Entropy of a four-state model with exclusions up to second neighbours on the square lattice

Each site of the infinite square lattice is in one of the states a, b, c, d. Nearest neighbours may not form the pairs cc or dd, and diagonal neighbours may not form the pairs bb or dd, in either order. All allowed configurations have weight 1. Bound κ = lim Z^(1/N), where Z sums these weights on a rectangle of N sites with free boundaries. The entropy per site is ln κ.

Bounds are rounded outwards (lower ones down, upper ones up). Gaps and percentages come from the printed numbers.

Let λₙ and μₙ be the growth factors of Z per row on an open strip and on a cylinder, with rows of n sites. Building Z column by column instead uses a matrix S that is symmetric, because the weights are mirror symmetric. Rayleigh's principle for S, with half of a strip as trial vector, gives κ^(n−m) ≥ λₙ/λₘ for odd m < n, and tr Sⁿ gives κⁿ ≤ μₙ for even n (Calkin–Wilf).

Each growth factor is the top eigenvalue of a transfer matrix T. Rows equivalent under spatial symmetry form one class, as do those joined by a slash, which continue alike. Entry (i, j) sums the weights of all rows of class j that can follow one of class i. Rows that are forbidden, or that nothing can follow, are left out.

Strip of 1, on a/b, c, d: T = [2 1 1; 2 0 1; 2 1 0] has the characteristic factor x² − 3x − 2, so λ₁ = (3 + √17)/2 ≈ 3.5616.
Strip of 2, on aa, ab, ac, ad, bb, bc, bd, cd: T = [1 2 2 2 1 2 2 2; 1 1 2 2 0 1 1 2; 1 2 1 2 1 1 2 1; 1 2 2 0 1 2 0 0; 1 0 2 2 0 0 0 2; 1 1 1 2 0 0 1 1; 1 1 2 0 0 1 0 0; 1 2 1 0 1 1 0 0] maps (20, 15, 16, 13, 11, 11, 9, 10) to (179, 133, 142, 115, 98, 96, 78, 88), so 78/9 ≤ λ₂ ≤ 179/20. Numerically, λ₂ ≈ 8.8493. Closing it changes nothing, so μ₂ = λ₂.
Cylinder of 3, on aaa, aab, aac, aad, abb/bbb, abc, abd, acd, bbc, bbd, bcd: T = [1 3 3 3 4 6 6 6 3 3 6; 1 1 3 3 0 2 2 6 0 0 2; 1 3 2 3 4 4 6 4 2 3 4; 1 3 3 0 4 6 0 0 3 0 0; 1 0 3 3 0 0 0 6 0 0 0; 1 1 2 3 0 1 2 4 0 0 1; 1 1 3 0 0 2 0 0 0 0 0; 1 3 2 0 4 4 0 0 2 0 0; 1 0 2 3 0 0 0 4 0 0 0; 1 0 3 0 0 0 0 0 0 0 0; 1 1 2 0 0 1 0 0 0 0 0] maps (26, 15, 21, 15, 11, 11, 7, 12, 9, 5, 5) to (475, 267, 389, 271, 206, 206, 126, 219, 161, 89, 94), so 267/15 ≤ μ₃ ≤ 94/5. Numerically, μ₃ ≈ 18.322.

Each eigenvalue lies between a Rayleigh quotient and the largest ratio (Tv)ᵢ/vᵢ of a positive vector (Collatz–Wielandt), and what follows uses those enclosures unrounded, or the exact values. The table takes the best m, and gives the least gap so far in ln κ over the entropy, Δ ≈ 0.984 per site. The time at n = 5 includes finding μ₅.
n | m | κ ≥ | κ ≤ | gap/Δ | time
2 | 1 | 2.4846 | 2.9748 | 18% | <0.01 s
3 | 1 | 2.6119 | – | 13% | <0.01 s
4 | 3 | 2.6497 | 2.6995 | 1.9% | <0.01 s
5 | 3 | 2.6670 | – | 1.2% | 0.01 s
6 | 5 | 2.6712 | 2.6782 | 0.27% | 0.05 s
7 | 5 | 2.6737 | – | 0.17% | 0.05 s
8 | 7 | 2.67427 | 2.67544 | 0.044% | 1 s
9 | 7 | 2.67469 | – | 0.028% | 2 s

Parity matters here: λ₃/λ₂ = 2.746 exceeds κ and μ₃^(1/3) = 2.636 is below κ.

Altogether 2.67469 ≤ κ ≤ 2.67544, so 0.98383 ≤ ln κ ≤ 0.98412. Averaging each interaction independently, like Pauling, gives κ ≈ 4 × (7/8)² × 49/64 = 2.3447, whose logarithm lies 13% of Δ below the lower bound.